Ground state of 11 particles with the Riesz repulsion 1/r² in a 2D quartic trap

11 identical classical particles move in 2 dimensions, each with the energy U = ρ⁴/4 at distance ρ from the centre. Each of the 55 pairs adds v = 1/r², with r the straight-line distance. Enclose the lowest energy E₀ over all configurations.

Bounds, including the cost of any other n, are rounded outwards (lower ones down, upper ones up). Gaps come from the printed bounds.

The tangent in r² at r = 1.91 gives v ≥ 0.54823 − 0.07514r² (rounded outwards). As Σ_pairs r² ≤ 11 Σρ², each particle is left with U − 0.82654ρ² ≥ −0.68317, and E₀ ≥ 22.6. A regular 11-gon at ρ = 1.47 has the distances 0.828, 1.589, 2.222, 2.674, 2.91. Unrounded, they give v = 1.458, 0.3958, 0.2026, 0.1398, 0.1181, with U = 1.16737, so E₀ ≤ 38.30.

The best of 600 numerical descents (one mirror line), with its particles grouped by ρ, and with distances and energies from the unrounded positions:
particles | ρ | azimuths φ (°) | nearest r | ΣU | Σv within
2 | 0.505 | 90 270 | 1.01 | 0.03258 | 0.97942
9 | 1.44 to 1.57 | 0 39 80 121 160 200 239 280 321 | 0.98 to 1.05 | 11.51844 | 13.30183
Pairs between rows add 8.82078. The total, verified and rounded up, gives E₀ ≤ 34.6531.

Let K(x, x′) = Σ_m K_m(ρ, ρ′) cos m(φ − φ′). If each K_m is a positive semidefinite form in a few functions of ρ, then Σ_ij K, with i = j included, is a sum of squares. Subtracting it and sharing the one-body terms among the pairs gives E₀ ≥ 55 min [v − 2K(x, x′) + W(x) + W(x′)] with W = [U − K(x, x)]/10. With functions adapted to the trial configuration above, a semidefinite program picks K at sampled positions, and the minimum is then bounded rigorously on small cells, and far out by the growth of U. Its dual, the relaxed optimum, is a pair distribution that no configuration need have. The table gives its (uncertified) particle count and mean ρ in zones cut midway between the rows above. Gaps are relative to 11a|v′(a)| = 21.6, with a = 1.01 the median nearest distance.
functions for m = 0, 1, … | relaxed optimum | lower bound | gap | seconds
3 1 1 | 0.03 at 0.43, 10.97 at 1.32 | 27.25 | 34% | 3.3
4 2 1 1 1 | 0.64 at 0.71, 10.36 at 1.32 | 31.97 | 12% | 3.8
5 3 3 2 2 1 1 | 2.5 at 0.64, 8.5 at 1.51 | 34.355 | 1.4% | 4.9
6 5 4 4 3 3 2 2 1 1 1 | 2.32 at 0.56, 8.68 at 1.51 | 34.6027 | 0.23% | 6.9
8 6 6 5 5 5 4 4 3 3 2 2 2 1 1 1 | 2.24 at 0.55, 8.76 at 1.51 | 34.6237 | 0.14% | 10

A harmonic costs nothing on a thin ring where its own sum vanishes. On the trial's largest row, the unrounded angles give Σ_ij cos m(φ − φ′) = 2×10⁻⁶, 0.01, 4×10⁻⁵, 0.002, 0.004, 0.0001, 0.1, 0.0001, 80.64, 0.0002, 0.26, 0.001, 0.02, 0.04 for m = 1 to 14. Of the best kernel's gap of 0.0294 (with shares from unrounded values), 39% is the trial's Σ_ij K, led by m = 4 (21%) and m = 0 (14%). Passing from sampled positions to whole cells loses 29%, and the rest is pairs above the minimum.

The number n of particles with ρ < 1 is 2 in the trial and 2.24 in the best kernel's relaxed optimum. Once n is fixed, pairs with two, one or no particles there can have separate minima. For n = 2 a new kernel gives 1 × 0.5525432 + 18 × 0.6197174 + 36 × 0.6371887 ≥ 34.6462. One more kernel is made for n = 0 to 1 together and one for n = 3 to 11 together (27 s in all), and each n takes the best bound from any kernel, the earlier ones included:
n | E, at least
0 | 35.7500
1 | 35.0694
2 | 34.6462
3 | 34.7237
4 | 35.0100
5 to 11 | 35.3101
Every ground state thus has n = 2, and any other n costs at least 0.07 more. In all, 34.6462 ≤ E₀ ≤ 34.6531, a gap of 0.032% against the tangent's 56%.